Delsarte–Yudin and Cohn–Woo three-point bounds for 42 particles on the sphere S¹⁵ with the Riesz repulsion 1/√r

N = 42 classical particles lie on the unit sphere in ℝ¹⁶, and r is the chord between two. The energy E sums 1/√r over all 861 pairs, and E₀ is its minimum.

Bounds are rounded outwards (lower ones down, upper ones up). The percentages that pairs and triples leave or close come from the printed bounds, and shares of the slack are rounded so that they add up.

With t = x·y = 1 − r²/2, a pair has f(t) = 1/(2 − 2t)^(1/4). The zonal polynomials of S¹⁵ are P₁ = t, P₂ = (16t² − 1)/15, P₃ = (6t³ − t)/5, P₄ = (120t⁴ − 36t² + 1)/85, … By the addition theorem, each structure factor S_k = 1 + (1/21) Σ_pairs P_k(t) is a sum of squares. For h = Σ c_k P_k,
E = 882 c₀ − 21 h(1) + Σ_pairs (f − h) + 21 Σ_(k≥1) c_k S_k,
so E₀ ≥ 882 c₀ − 21 h(1) if h ≤ f and c₁, c₂, … ≥ 0.

Where should h touch f? The uniform moments are ⟨t^j⟩ = 0, 1/16, 0, 1/96, … If S₁ to S_m vanished, a particle's 41 partners would have Σ t^j = 42⟨t^j⟩ − 1 = −1, 13/8, −1, −9/16, … up to j = m. Rule m, the Gauss or Radau quadrature for these sums, puts w partners at each root t of a polynomial. As f's derivatives are nonnegative, its Hermite interpolant there is an h ≤ f. Each has c_k ≥ 0, and proves E₀ ≥ 21 Σ w f. The last column is the rule's own 1 + Σ w P_(m+1)(t), which no real configuration can make negative. All entries are calculated from the unrounded t and w.
m | polynomial | t (w) | f(t) | lower bound | S_(m+1)
1 | 41t + 1 | −0.024 (41) | 0.8358 | 719.66 | −1.7
2 | (t + 1)(64t − 1) | −1 (1.62), 0.016 (39.38) | 0.7071, 0.8442 | 722.216 | −0.74
3 | 40t² + 24t − 1 | −0.639 (3.84), 0.039 (37.16) | 0.7432, 0.8493 | 722.712 | 1.7
At m = 4, the rule has a root outside (−1, 1). Rule 3 has S₅ = 1.0, S₆ = 0.87, S₇ = 1.0, S₈ = 1.0, S₉ = 1.0, and nothing negative up to k = 16, so by duality those degrees add nothing.

For an explicit h of degree 3, round the nodes to −0.6, −0.6, 0, 0 (doubled where h is tangent). Calculated unrounded and shown to 6 decimals, f's divided differences are
order 0: 0.747674, 0.747674, 0.840896, 0.840896
order 1: 0.116824, 0.15537, 0.210224
order 2: 0.064243, 0.091423
order 3: 0.0453
h = 0.747674 + 0.116824(t + 0.6) + 0.064243(t + 0.6)² + 0.0453(t + 0.6)²t
= 0.840896 + 0.210224t + 0.118604t² + 0.0453t³
= 0.848309 + 0.217774 P₁ + 0.111191 P₂ + 0.03775 P₃.
Here f − h = (t + 0.6)²t² f⁽⁴⁾(ξ)/24 ≥ 0, h(1) = 1.21502 and E₀ ≥ 722.69.

Could real particles follow rule 3? Call its shells A, B. The polynomials ℓ_a = Σ ℓ_ak P_k that are 1 on shell a and 0 on the others are 0.0577 − 1.4744 P₁, 0.9423 + 1.4744 P₁. Sums of their products would be uniform averages, so a pair in shell c, at t, would carry 42 Σ ℓ_ak ℓ_bk P_k(t)/n_k − ℓ_a(1)δ_bc − ℓ_b(1)δ_ac triangles with the other sides a and b, where n_k = 1, 16 counts harmonics. The table uses the unrounded t and ℓ.
ab on c | Gram determinant | count
AA on A | −0.748 | −0.674
AB on A | 0.213 | 3.513
BB on A | 0.587 | 33.648
AA on B | 0.213 | 0.363
AB on B | 0.587 | 3.476
BB on B | 0.996 | 32.685
The count is negative for AA on A. About one particle, each of its B partners would see others at azimuthal cosines −0.642 (×3.476), 0.038 (×32.685), so (from the unrounded values) their structure factors on S¹⁴ would start 0, 0, 0.1, 1.66, 1.04, 0.86.

For three distinct particles x, y, z let u = x·y, v = x·z, p = y·z − uv and q = (1 − u²)(1 − v²). The zonal polynomials of the azimuths about x become Q₀ = 1, Q₁ = p, Q₂ = (15p² − q)/14, Q₃ = (17p³ − 3pq)/14, Q₄ = (323p⁴ − 102p²q + 3q²)/224, Q₅ = (399p⁵ − 190p³q + 15pq²)/224, … Averaged over triples, M_k[i, j] = 40⟨u^i v^j Q_k⟩ + ⟨u^(i+j) (1 − u²)^k⟩ is positive semidefinite, by the same addition theorem, and the Gram determinant requires q ≥ p². A semidefinite program adds this up to total degree D, and interval arithmetic verifies its bound.
D | moments | nearest shells t (w) with w > 0.06, uncertified | lower bound | seconds
6 | 22 | −1 (0.2), −0.61 (3.6), 0.02 (25.6), 0.08 (11.6) | 722.739 | 0.2
8 | 40 | −0.75 (2.2), −0.22 (4.9), 0.05 (33.7), 0.47 (0.1) | 722.8374 | 0.5
10 | 66 | −1 (0.3), −0.73 (1.9), −0.29 (1.4), −0.01 (28.8), 0.16 (8.7) | 722.8677 | 1.8
12 | 101 | …, −0.9 (0.3), −0.69 (2.1), −0.13 (2.2), 0.01 (32.1), 0.23 (4.2) | 722.8821 | 6.2
14 | 146 | −1 (0.2), −0.7 (2.4), 0 (34.7), 0.25 (3.7) | 722.8828 | 14
16 | 203 | −1 (0.2), −0.7 (2.4), 0 (34.7), 0.25 (3.7) | no gain | 14

The best of 1000 numerical descents has, numerically, 2 kinds of site (32 + 10). Its pairs lie at t = −0.809 (×10), −0.800 (×32), −0.367 (×16), 0 (×729), 0.167 (×32), 0.309 (×10), 0.316 (×32), where f = 0.7251, 0.7260, 0.7777, 0.8409, 0.8802, 0.9223, 0.9248 (at the unrounded t). Its verified energy gives 722.8828 ≤ E₀ ≤ 722.9212. Random positions average 731.986, so the correlation energy (the amount that the upper bound saves) is 9.065. Pairs alone leave 2.3% of the correlation energy. Triples close 12.9% of that at D = 6, 59.9% at D = 8, 74.4% at D = 10, 81.3% at D = 12, 81.6% at D = 14 and 81.6% at D = 16, leaving 0.42%.

At D = 8 the gain over pairs (uncertified) falls to 50% without M₀, 18% without M₁ and 55% without M₂. It stays above 95% without any one of q ≥ p², M₃ and M₄. At D = 14, S₁ to S₅ are 0, 0.0041, 0.011, 1.9, 0.66 in the relaxed optimum (where 0 means under 10⁻⁴) and 0, 0.0049, 0, 2.0, 0.58 in the trial. On the trial, the certificate's slack comes from M₃ (43%), M₂ (40%), penalized triangles (12%) and smaller terms (5%). No pair's slack can exceed the gap, so interval bounds on it show that a ground state has every r ≥ 0.33.